Error bounds on the C11–C12 π bond order in biphenylene

Biphenylene, C₁₂H₈, has the SMILES c1ccc2c(c1)-c1ccccc1-2, whose order numbers its heavy atoms. It is held planar, with these (y, z) in Å and their images under y → −y and z → −z: C1 (0.70, 3.12), C3 (−1.45, 1.92), C4 (−0.71, 0.75). Hydrogens lie on the outer bisectors, with C–H = 1.09 Å. Ĥ is the Coulomb Hamiltonian of 8 of its 12 valence π electrons (72 electrons in all are frozen) in 9 orbitals: π₃² π₄² π₅² π₆² of Hartree–Fock (RHF) in 6-31G, and the lowest 5 of the 6 virtual π combinations closest to the STO-3G space. Its rounded integrals define a finite-basis problem, not the continuum one. Energies are in mEh, with totals counted from E(RHF) = −458.842 Eh. The Fock levels are π₃ −383, π₄ −364, π₅ −327, π₆ −265, π₇ 158, π₈ 191, π₉ 276, π₁₀ 283 and π₁₁ 411. Percentages are uncertified weights of vectors in excitations i → a of the RHF determinant (only the largest are listed).

ψ is the lowest of 1368 ¹Ag states (in D₂h), and A is the C11–C12 π bond order, ½(u†v + v†u) summed over spin, for their atomic p_x orbitals u and v, averaged over its D₂h images. Operators are projected on these states. Atomic orbitals are the valence STO-3G functions, projected on all valence π orbitals, inactive ones included, and Löwdin-orthogonalized. Enclose ⟨A⟩ in ψ from the means E, a and standard deviations σ, Δ of Ĥ, A in trial states φ: Ritz vectors in the Hartree–Fock determinant's Krylov spaces. A sharp floor under the second level may be used. Bounds are rounded outwards. Widths are taken from the printed bounds; other table entries, intermediate steps and diagnostics use unrounded values.

As an exception, ratios quoted in the text come from the printed numbers. Bounds on sin θ are rounded up, and the worst-case cos θ down.

The one-electron matrix of A has the rounded eigenvalues −0.125, −0.122, −0.115, −0.021, 0, 0.018, 0.06, 0.119, 0.125, and the frozen electrons add 0.317. Filling the unrounded ones from either end with 4 pairs gives A₋ = −0.45 ≤ A ≤ A₊ = 0.97. Shell by shell, RHF gives 0.3169 (frozen electrons) − 2×0.0278 (π₃) + 2×0.1035 (π₄) + 2×0.0769 (π₅) + 2×0.0492 (π₆) ≈ 0.721. The determinant's Δ² = 2×0.0645² (π₅ → π₉) + 2×0.0628² (π₃ → π₈) + 2×0.0555² (π₄ → π₇) + 2×0.0439² (π₆ → π₁₀) + … ≈ 0.162², and its σ² = 244² is 9.6% π₄ π₅ → π₈ π₁₀, 9.5% π₃ π₆ → π₇ π₉ and 7.1% π₄ π₆ → π₇ π₁₀. The second ¹Ag level (41% π₄ → π₇), rounded down, is β = 218. A verified Cholesky factorization of Ĥ − β plus a rank-one term proves that only ψ lies below it (this step needs the whole matrix, and is not timed below).

Write ψ = φ cos θ + χ sin θ, with χ ⊥ φ. Any admixture of levels above β adds to the spread of φ's energy, so (Temple, Eckart) tan θ ≤ σ/(β − E), which for Krylov 2 is 105.0/(218 + 65.9): at worst, sin θ = 0.3469 and cos θ = 0.9379. If B ⪰ 0 has mean b in φ, Cauchy–Schwarz gives ⟨B⟩ ≥ ⟨ψ|B|φ⟩²/b ≥ (b cos θ − Δ sin θ)²/b for a positive bracket (Weinhold). Here a = 0.707 and Δ = 0.1782. For B = A + 0.45 the bracket is 1.157×0.9379 − 0.1782×0.3469 = 1.023, so ⟨A⟩ ≥ −0.45 + 1.023²/1.157 ≈ 0.45. For B = 0.97 − A the bracket is 0.263×0.9379 − 0.1782×0.3469 = 0.185, so ⟨A⟩ ≤ 0.97 − 0.185²/0.263 < 0.85.

The same steps for each trial state, with the milliseconds taken to find it, give:
φ | dimension | ms | E | σ | a | Δ | sin θ ≤ | lower | upper
RHF | 1 | <0.1 | 0.0 | 244 | 0.721 | 0.162 | 0.746 | −0.08 | A₊
Krylov 2 | 2 | 2 | −65.9 | 105 | 0.707 | 0.178 | 0.347 | 0.45 | 0.85
Krylov 4 | 4 | 4 | −76.3 | 29.0 | 0.700 | 0.188 | 0.0981 | 0.652 | 0.738
Krylov 6 | 6 | 5 | −77.0 | 8.40 | 0.698 | 0.189 | 0.0285 | 0.686 | 0.710
Krylov 8 | 8 | 7 | −77.1 | 3.31 | 0.6980 | 0.189 | 0.0113 | 0.6936 | 0.7023
Krylov 12 | 12 | 10 | −77.1 | 0.257 | 0.69772 | 0.189 | 0.000871 | 0.69738 | 0.69805
Krylov 16 | 16 | 13 | −77.1 | 0.0243 | 0.697671 | 0.189 | 8.25×10⁻⁵ | 0.697640 | 0.697703

The RHF value, 0.7206694, is first excluded by Krylov 6, and Krylov 16 proves that correlation in this space lowers ⟨A⟩ by 0.022966 to 0.023030. The width at Krylov 16 is 0.27% of 0.0230, the distance from RHF's 0.7207 to the uncertified true 0.6977.

Diagonalization (uncertified) gives E₀ = −77.10 and ⟨A⟩ = 0.6976602, and locates the slack. For some of the trial states, the table compares the bound on sin θ that an exact E₀ would allow with the true value, and then shows what the error χ is made of and how much it changes ⟨A⟩:
φ | E − E₀ | Eckart's √((E − E₀)/(β − E₀)) | true sin θ | χ | unsigned cosine of χ and (A − a)φ | linear term, sin 2θ ⟨χ, Aφ⟩ | ⟨A⟩ − a
Krylov 2 | 11 | 0.20 | 0.13 | 71% doubles | 0.12 | −0.0056 | −0.0098
Krylov 4 | 0.78 | 0.052 | 0.037 | 80% doubles | 0.13 | −0.0017 | −0.0021
Krylov 6 | 0.077 | 0.017 | 0.012 | 81% doubles | 0.16 | −0.00077 | −0.00080
Krylov 8 | 0.0084 | 0.0054 | 0.0036 | 68% doubles | 0.25 | −0.00034 | −0.00034
Krylov 12 | 5.1×10⁻⁵ | 0.00042 | 0.00028 | 41% singles | 0.55 | −5.8×10⁻⁵ | −5.8×10⁻⁵

At Krylov 4, the bound on sin θ is 2.7 times the truth: it allows for an error only 295 above E₀, while the root-mean-square excitation is 795. For Krylov 4, (A − a)φ is 77% singles and χ mainly doubles, and taking the two as parallel overstates the linear term 7.7-fold.

With Krylov 16's sin θ ≤ 8.25×10⁻⁵, the same quantity at some other places (* averaged over equivalent places) is bounded too:
place | range | RHF | a | Δ | lower | upper
C1–C2* | [−0.62, 1] | 0.7263 | 0.698922 | 0.259 | 0.698879 | 0.698965
C2–C3* | [−0.6, 1] | 0.5913 | 0.579684 | 0.240 | 0.579644 | 0.579724
C4–C5* | [−0.32, 1] | 0.5598 | 0.548053 | 0.259 | 0.548010 | 0.548097
C5–C7* | [−0.4, 0.92] | 0.1984 | 0.206826 | 0.247 | 0.206785 | 0.206867

This proves the order C5–C7 < C4–C5 < C2–C3 < C11–C12 < C1–C2.